Testing the harmonic approximation for a quadratic-plus-quartic potential in two dimensions

(a) A particle in two dimensions has H = −∇² + V with V = r⁴ + 9r² (ħ²/2m = 1). E₀ is its lowest energy with angular momentum ℓ = 1. Let C be the estimate of E₀ from the harmonic approximation at the minimum of V. Prove or refute the claim E₀ ≥ C.
(b) As in (a), with V = 4r⁴ + 9r².
(c) As in (a), with V = 9r⁴ + 9r².

Bounds are rounded outwards (lower ones down, upper ones up). Gaps and percentages come from the rounded numbers as printed.

(a) Writing ψ = re^(iθ)f(r) makes f a radial function in 4 dimensions, with ∇²f = f″ + 3f′/r and weight r³.

V is least at r = 0, where V ≈ 9r², a 4-dimensional oscillator. So C = 4·3 = 12.

For real W(r), integrating ‖f′ + Wf‖² by parts gives H = A†A + U, with A = d/dr + W and U = V + div W − W², where div W = W′ + 3W/r (it is enough to treat f that vanish near r = 0). As A†A ≥ 0, E₀ ≥ inf U, and a number lies under U if the difference can be written with no negative term. With W = ar, U = r⁴ + (9 − a²)r² + 4a, and inf U is largest near a = 3.20. For W = 13r/4,
  div W = 13 and W² = 169r²/16
  U = r⁴ − 25r²/16 + 13
  U − 99/8 = r⁴ − 25r²/16 + 5/8 = (r² − 25/32)² + 15/1024 ≥ 0
so E₀ ≥ 99/8 = 12.375. That exceeds C, so the claim is true here.

Upper bound. The mean energy of any trial state is at least E₀. The state f = e^(−ar²/2) has ⟨rⁿ⁺²⟩/⟨rⁿ⟩ = (n + 4)/(2a), and kinetic energy 2a. So ⟨H⟩ = 2a + 6/a² + 18/a, which has a minimum near a = 3.29, and a = 10/3 gives E₀ ≤ 20/3 + 27/50 + 27/5 = 1891/150 < 12.607.

So 12.375 ≤ E₀ ≤ 12.607, a gap of 1.8% of the height above the bottom of the well. Numerically (uncertified) E₀ ≈ 12.6018. On the same scale the lower bound misses it by 1.8%, and the upper by 0.041%. C = 12 lies below the numerical E₀ by 4.8% of that scale.

(b) V is least at r = 0, where V ≈ 9r², a 4-dimensional oscillator. So C = 4·3 = 12.

With W = ar, U = 4r⁴ + (9 − a²)r² + 4a, and inf U is largest near a = 3.66. For W = 7r/2,
  div W = 14 and W² = 49r²/4
  U = 4r⁴ − 13r²/4 + 14
  U − 40/3 = 4r⁴ − 13r²/4 + 2/3 = 4(r² − 13/32)² + 5/768 ≥ 0
so E₀ ≥ 40/3 > 13.333. That exceeds C, so the claim is true here.

Upper bound. The state f = e^(−ar²/2) has ⟨rⁿ⁺²⟩/⟨rⁿ⟩ = (n + 4)/(2a), and kinetic energy 2a. So ⟨H⟩ = 2a + 24/a² + 18/a, which has a minimum near a = 3.89, and a = 4 gives E₀ ≤ 8 + 3/2 + 9/2 = 14.

A more flexible state does better. Take f = (1 + r²)φ with φ = e^(−5r²/2), so that f′/φ = −5r³ − 3r. Averaging over the normalized φ², ⟨rⁿ⁺²⟩/⟨rⁿ⟩ = (n + 4)/10, so ⟨r²⟩ = 2/5, ⟨r⁴⟩ = 6/25, ⟨r⁶⟩ = 24/125 and ⟨r⁸⟩ = 24/125. Then
  norm = ⟨r⁴ + 2r² + 1⟩ = 6/25 + 4/5 + 1 = 51/25
  kinetic = ⟨25r⁶ + 30r⁴ + 9r²⟩ = 24/5 + 36/5 + 18/5 = 78/5
  potential = ⟨4r⁸ + 17r⁶ + 22r⁴ + 9r²⟩ = 96/125 + 408/125 + 132/25 + 18/5 = 1614/125
and E₀ ≤ (78/5 + 1614/125)/(51/25) = 1188/85 < 13.977.

So 13.333 ≤ E₀ ≤ 13.977, a gap of 4.6% of the height above the bottom of the well. Numerically (uncertified) E₀ ≈ 13.9702. On the same scale the lower bound misses it by 4.6%, and the upper bounds 14.000 and 13.977 by 0.21% and 0.049%. C = 12 lies below the numerical E₀ by 14% of that scale.

(c) V is least at r = 0, where V ≈ 9r², a 4-dimensional oscillator. So C = 4·3 = 12.

With W = ar, U = 9r⁴ + (9 − a²)r² + 4a, and inf U is largest near a = 4.19. For W = 4r,
  div W = 16 and W² = 16r²
  U = 9r⁴ − 7r² + 16
  U − 117/8 = 9r⁴ − 7r² + 11/8 = 9(r² − 7/18)² + 1/72 ≥ 0
so E₀ ≥ 117/8 = 14.625. That exceeds C, so the claim is true here.

Upper bound. The state f = e^(−ar²/2) has ⟨rⁿ⁺²⟩/⟨rⁿ⟩ = (n + 4)/(2a), and kinetic energy 2a. So ⟨H⟩ = 2a + 54/a² + 18/a, which has a minimum near a = 4.56, and a = 9/2 gives E₀ ≤ 9 + 8/3 + 4 = 47/3 < 15.667.

A more flexible state does better. Take f = (1 + 4r²/3)φ with φ = e^(−3r²), so that f′/φ = −8r³ − 10r/3. Averaging over the normalized φ², ⟨rⁿ⁺²⟩/⟨rⁿ⟩ = (n + 4)/12, so ⟨r²⟩ = 1/3, ⟨r⁴⟩ = 1/6, ⟨r⁶⟩ = 1/9 and ⟨r⁸⟩ = 5/54. Then
  norm = ⟨16r⁴/9 + 8r²/3 + 1⟩ = 8/27 + 8/9 + 1 = 59/27
  kinetic = ⟨64r⁶ + 160r⁴/3 + 100r²/9⟩ = 64/9 + 80/9 + 100/27 = 532/27
  potential = ⟨16r⁸ + 40r⁶ + 33r⁴ + 9r²⟩ = 40/27 + 40/9 + 11/2 + 3 = 779/54
and E₀ ≤ (532/27 + 779/54)/(59/27) = 1843/118 < 15.619.

So 14.625 ≤ E₀ ≤ 15.619, a gap of 6.4% of the height above the bottom of the well. Numerically (uncertified) E₀ ≈ 15.6137. On the same scale the lower bound misses it by 6.3%, and the upper bounds 15.667 and 15.619 by 0.34% and 0.034%. C = 12 lies below the numerical E₀ by 23% of that scale.